The mixture A₄B₂ in a one-dimensional trap, with contact forces

Four bosons A of mass 1 and two bosons B of mass 1 move in ℝ, each with p²/2m + ½mx² (ħ = ω = 1). A pair at distance r has V = −0.25δ(r) for AA, V = 0.25δ(r) for AB and V = 0.5δ(r) for BB. E is the ground-state energy.

Bounds, including those on the pairs' levels, are rounded outwards (lower ones down, upper ones up). The gap and percentages come from the printed numbers.

The total mass is 4 + 2 = 6. Post's identity makes H − 1/2 a sum of pair terms ½wp² + ½kr² + V, with k = mm′/6 and w = (m + m′)²/(6mm′). For gδ(r) the lowest level is η√(wk), where 2Γ(¾ − η/2)/Γ(¼ − η/2) = −γ and γ = g/(w³k)^¼.
pair | number | k | w | √(wk) | γ | η | level ≥
AA | 6 | 1/6 | 2/3 | 0.3333 | −0.5303 | 0.1302 | 0.0433
AB | 8 | 1/6 | 2/3 | 0.3333 | 0.5303 | 0.7450 | 0.2483
BB | 1 | 1/6 | 2/3 | 0.3333 | 1.0607 | 0.9084 | 0.3027
So E ≥ 0.5 + 6 × 0.0433 + 8 × 0.2483 + 0.3027 = 3.0489.

The internal kinetic energy of A₄ and B₂ can be reshared, since any normalized mix of pᵢ − P/N, pⱼ − P′/N′ and two species' relative momentum is conjugate to r, with P and P′ their total momenta. A share s from N bosons of total mass M gives like pairs w = 4s/M, and n unlike pairs √w = Σ√(s(N − 1)²/Mn) + √((M + M′)²/6MM′n). A gives 0.84 (was 2/3) to AA and 0.16 (was 1/3) to AB; B gives 0.63 (was 2/3) to AB and 0.37 (was 1/3) to BB (20 ms to optimize).
pair | w, rounded down | √(wk) | γ | η | level ≥
AA | 0.84 × 1 ≥ 0.84000 | 0.3742 | −0.4459 | 0.1995 | 0.0746
AB | [√(0.16 × 9/32) + √(0.63 × 1/16) + √(3/32)]² ≥ 0.51372 | 0.2926 | 0.6448 | 0.7859 | 0.2299
BB | 0.37 × 2 ≥ 0.74000 | 0.3512 | 0.9808 | 0.8877 | 0.3117
Now E ≥ 0.5 + 6 × 0.0746 + 8 × 0.2299 + 0.3117 = 3.0985.

From above take exp(−½Σar²), with a = 0.23 for AA, 0.12 for AB and 0.097 for BB. A pair has ⟨r²⟩ = (1/2)R and ⟨δ⟩ = 1/√(πR), where R is its resistance in a network of conductances a. Modes within A have stiffness 4 × 0.23 + 2 × 0.12 = 1.16 and within B have stiffness 4 × 0.12 + 2 × 0.097 = 0.674. Energies are rounded up.
pair | R | (1/4)a(1/m + 1/m′) | (1/4)kR | ⟨V⟩ | all such pairs
AA | 2/1.16 ≈ 1.724 | 0.1150 | 0.0719 | −0.1074 | 0.4770
AB | (3/4)/1.16 + (1/2)/0.674 + 1/0.9600 ≈ 2.430 | 0.0600 | 0.1013 | 0.0905 | 2.0144
BB | 2/0.674 ≈ 2.967 | 0.0485 | 0.1237 | 0.1638 | 0.3360
With the centre of mass, E ≤ 3.3274.

So 3.0985 ≤ E ≤ 3.3274. The gap 0.2289 is 15% of the trial state's Σ|⟨V⟩| = 1.53, and resharing closed 18% of Post's. Gaussians of the unrounded widths overshoot the reshared levels by totals of 0.0702 for AA, 0.1180 for AB and 0.0381 for BB, leaving 0.0026 for the trial state's extra kinetic energy and rounding. Repulsion wins, as E is above the free 3.

Changing only AB gives:
V for AB | A's share to AB | Post | reshared | upper
−0.25δ(r) | 0.33 | 1.408 | 1.419 | 1.705
0.125δ(r) | 0.16 | 2.755 | 2.805 | 2.953
0.5δ(r) | 0.2 | 3.484 | 3.515 | 4.023